C–H stretches of chloroacetonitrile with 4 quanta

In chloroacetonitrile (SMILES N#CCCl), take 2 C–H bonds that share their C atom, and no other motion. With Δrᵢ a bond's extension and Morse parameters a = 1.95 Å⁻¹, let xᵢ = aᵢΔrᵢ ∈ ℝ, pᵢ = −i∂/∂xᵢ and yᵢ = 1 − exp(−xᵢ). Masses, angles and B3LYP/def2-SVP force constants, rounded, give in cm⁻¹

H = 68.9(p₁² + p₂²) − 3.45p₁p₂ + 35500(y₁² + y₂²) + 400y₁y₂.

With eigenvalues E₀ ≤ E₁ ≤ … counted by multiplicity, enclose the cluster E₁₀ to E₁₄, in which the bonds share 4 quanta. All claims are about this model, not about experiment.

Bounds, including derived ones and the highest Ritz value, are rounded outwards (lower ones down, upper ones up), and the fraction paid for each cross term is rounded up. Percentages come from the printed numbers.

Uncoupled, the Morse levels are 3127.907(v + ½) − 68.9(v + ½)². In products of those states the cluster's diagonal energies are 14228.8 for |40⟩, |04⟩; 14644.6 for |31⟩, |13⟩; 14783.1 for |22⟩. Moving one quantum gives elements such as ⟨40|H|31⟩ = −50.6 and ⟨31|H|22⟩ = −62.2; for harmonic bonds 1 and 2 with a single quantum it would be −1.725·22.70 + 200/22.70 = −30.3, where 22.70 is √(35500/68.9). The eigenvalues of this block are the usual local-mode estimate, and are not bounds.

To count levels, pay for each cross term out of its two squares (2|ab| ≤ a² + b²). That leaves 0.974 of the pᵢ² terms and 0.994 of the yᵢ² terms, so H is at least a sum of Morse oscillators with levels 3077.701(v + ½) − 67.1086(v + ½)². It gives E₁₀ ≥ 14012.7, which is 208 too low. But it has just 15 states with at most 4 quanta, and the lowest of the others, |05⟩, proves E₁₅ ≥ 16419.3.

That is 1592 above the highest Ritz value in those 15 products, 14826.96, so Temple's inequality, with that Ritz vector's variance, gives E₁₄ ≥ 14817.04. For the other levels it would divide by spacings inside the cluster. Lehmann's method needs only the outer gap: if (H − λ)(H − 16419.3) is negative on a j-dimensional space, then E_(15−j) > λ. The table gives the distance between Lehmann's and Ritz's bounds before rounding (but with their floating-point margins), for three levels and for the widest in the cluster, which is also given relative to the cluster's spread of 603.

quanta in the basis | functions | E₀ | E₁₀ | E₁₄ | widest | widest/spread | time
≤ 4 | 15 | 0.00011 | 4.3 | 9.9 | 9.9 | 1.6% | 20 ms
≤ 6 | 28 | 2.0×10⁻⁶ | 0.86 | 0.95 | 2.1 | 0.35% | 20 ms
≤ 8 | 45 | 3.8×10⁻⁷ | 0.029 | 0.026 | 0.056 | 0.0093% | 30 ms
≤ 10 | 66 | 4.1×10⁻⁷ | 0.0016 | 0.0011 | 0.0019 | 0.00032% | 40 ms

The best enclosures are 3093.29257 ≤ E₀ ≤ 3093.29258 and the following. The last column is the Ritz state's weight on products with all quanta in one bond, uncertified.

level | enclosure | block's eigenvalue | which is | weight
E₁₀ | [14220.7109, 14220.7126] | 14222.27 | too high | 0.98
E₁₁ | [14221.2756, 14221.2773] | 14222.86 | too high | 0.99
E₁₂ | [14603.1030, 14603.1050] | 14604.96 | too high | 0.02
E₁₃ | [14652.2509, 14652.2526] | 14654.08 | too high | 0.01
E₁₄ | [14824.0468, 14824.0480] | 14825.74 | too high | 0.001

The same calculation encloses the lower clusters. The lowest 2 levels of a cluster span [56.715, 56.716] with 1 quantum, [21.323, 21.324] with 2, [4.2013, 4.2017] with 3 and [0.5630, 0.5664] with 4. So for these C–H bonds the span provably shrinks from 1 to 4 quanta.

Gaps and ratios use the printed bounds unless stated. Intermediate decimals and uncertified values are each rounded from full precision.